A four-state model of the dipole moment μ_z of HPF⁻, bounded by hand

HPF⁻ lies in the yz plane, with z pointing from P to F and H on the +y side. It has P–H = 1.46 Å, P–F = 1.74 Å and ∠HPF = 96°. Take the Coulomb Hamiltonian Ĥ of 14 electrons (12 more are frozen) in 9 orbitals: 6a′² 7a′² 8a′² 2a″² 9a′² 10a′² 3a″² of Hartree–Fock (RHF) in aug-cc-pVDZ, and the 2 virtual combinations closest to the STO-3G space. A is the dipole moment μ_z, Σqz over all charges q, about the centre of nuclear charge (in D).

Keep only the RHF determinant Φ and the normalized parts 10a′² → 12a′² of ĤΦ, 9a′ → 11a′ of AΦ and 9a′² → 11a′² of ĤΦ. In that order, rounding defines a finite model. With rows separated by semicolons, the energy above Φ's, in 0.01 Eh, is
H = [0, 8, 0, 7; 8, 116, 0, 0; 0, 0, 62, 10; 7, 0, 10, 126],
and A = 1.04 + 0.1B, with
B = [0, 0, 36, 0; 0, −8, 0, 0; 36, 0, 27, 36; 0, 0, 36, 54].
Enclose ⟨B⟩ in the lowest eigenvector ψ of H, whose eigenvalue is E₀. Bounds are rounded outwards.

The bounds on s² and 2sΔ, and the second proof's energy U, are rounded up before they are used. Widths and the percentage come from the printed numbers.

Without its first row and column, H has Gershgorin discs that start at 116, 62 − 10 = 52 and 126 − 10 = 116. By interlacing, its second eigenvalue is at least β = 52. The discs of B give −45 ≤ B ≤ 99. A trial vector with mean energy U and variance σ² is within an angle of ψ whose sine s obeys s² ≤ σ²/(σ² + (β − U)²). If B has mean b and variance Δ² in it, splitting ψ along and across it gives b − 2sΔ − s²(b + 45) ≤ ⟨B⟩ ≤ b + 2sΔ + s²(99 − b).

Φ itself has U = b = 0, σ² = 8² + 7² = 113 and Δ² = 36² = 1296. So s² ≤ 113/(113 + 52²) ≈ 0.0402, 2sΔ ≤ 14.5, and ⟨B⟩ lies in [−17, 19].

First-order perturbation theory gives (1, −8/116, 0/62, −7/126), and 20 times that rounds to v = (20, −1, 0, −1). Then v·v = 402, Hv = (−15, 44, −10, 14) and Bv = (0, 8, 684, −54), so U = −358/402 ≈ −0.89055, σ² = 2457/402 − U² ≈ 5.3189, b = 46/402 ≈ 0.114 and Δ² = 470836/402 − b² ≈ 1171. So s² ≤ 5.3189/(5.3189 + 52.891²) ≈ 0.00190, 2sΔ ≤ 2.99, and ⟨B⟩ lies in [−3.0, 3.3].

Correcting each entry but the first by its residual over H_ii − U gives (20, −1 − 43.1/116.9, 10/62.9, −1 − 13.1/126.9), and 5 times that rounds to v = (100, −7, 1, −6). Then v·v = 10086, Hv = (−98, −12, 2, −46) and Bv = (36, 56, 3411, −288), so U = −9438/10086 ≈ −0.935753, σ² = 11868/10086 − U² ≈ 0.30105, b = 8347/10086 ≈ 0.828 and Δ² = 11722297/10086 − b² ≈ 1162. So s² ≤ 0.30105/(0.30105 + 52.936²) ≈ 0.000108, 2sΔ ≤ 0.709, and ⟨B⟩ lies in [0.1, 1.6].

A second proof needs no gap. If H + λB − L is positive, its mean in ψ gives λ⟨B⟩ ≥ L − E₀ ≥ L − U, with U = −0.9357 from the last v. Each L is just under the lowest eigenvalue of H + λB, found numerically, at the best of 12 round λ of each sign. For λ = 0.01 and L = −0.9329 that matrix is [0.9329, 8, 0.36, 7; 8, 116.8529, 0, 0; 0.36, 0, 63.2029, 10.36; 7, 0, 10.36, 127.4729]. Eliminating from the last row up, exactly but shown rounded, leaves [0.5485, 8, −0.20891; 8, 116.8529, 0; −0.20891, 0, 62.36092], then [0.5478, 8; 8, 116.8529], and finally 0.5478 − 8²/116.8529 ≈ 0.0001. All pivots are positive, so ⟨B⟩ ≥ (−0.9329 + 0.9357)/0.01 = 0.28.

For λ = −0.01 and L = −0.9475 that matrix is [0.9475, 8, −0.36, 7; 8, 117.0275, 0, 0; −0.36, 0, 62.6775, 9.64; 7, 0, 9.64, 126.4075]. Eliminating from the last row up, exactly but shown rounded, leaves [0.55986, 8, −0.89383; 8, 117.0275, 0; −0.89383, 0, 61.94234], then [0.54697, 8; 8, 117.0275], and finally 0.54697 − 8²/117.0275 ≈ 9×10⁻⁵. All pivots are positive, so ⟨B⟩ ≤ (−0.9475 + 0.9357)/(−0.01) = 1.18.

The second proof's interval is 1.7 times narrower than the first proof's best. Together they put ⟨B⟩ in [0.28, 1.18], and this model's ⟨A⟩ in [1.068, 1.158] D. Diagonalization (uncertified) gives E₀ = −0.9382, a second eigenvalue of 60.5 against β = 52, and ⟨B⟩ = 0.730, of whose size the width is 123%. With all ¹A′ states of these orbitals, ⟨A⟩ would be 1.23; the bounds cover neither the truncation nor the rounding.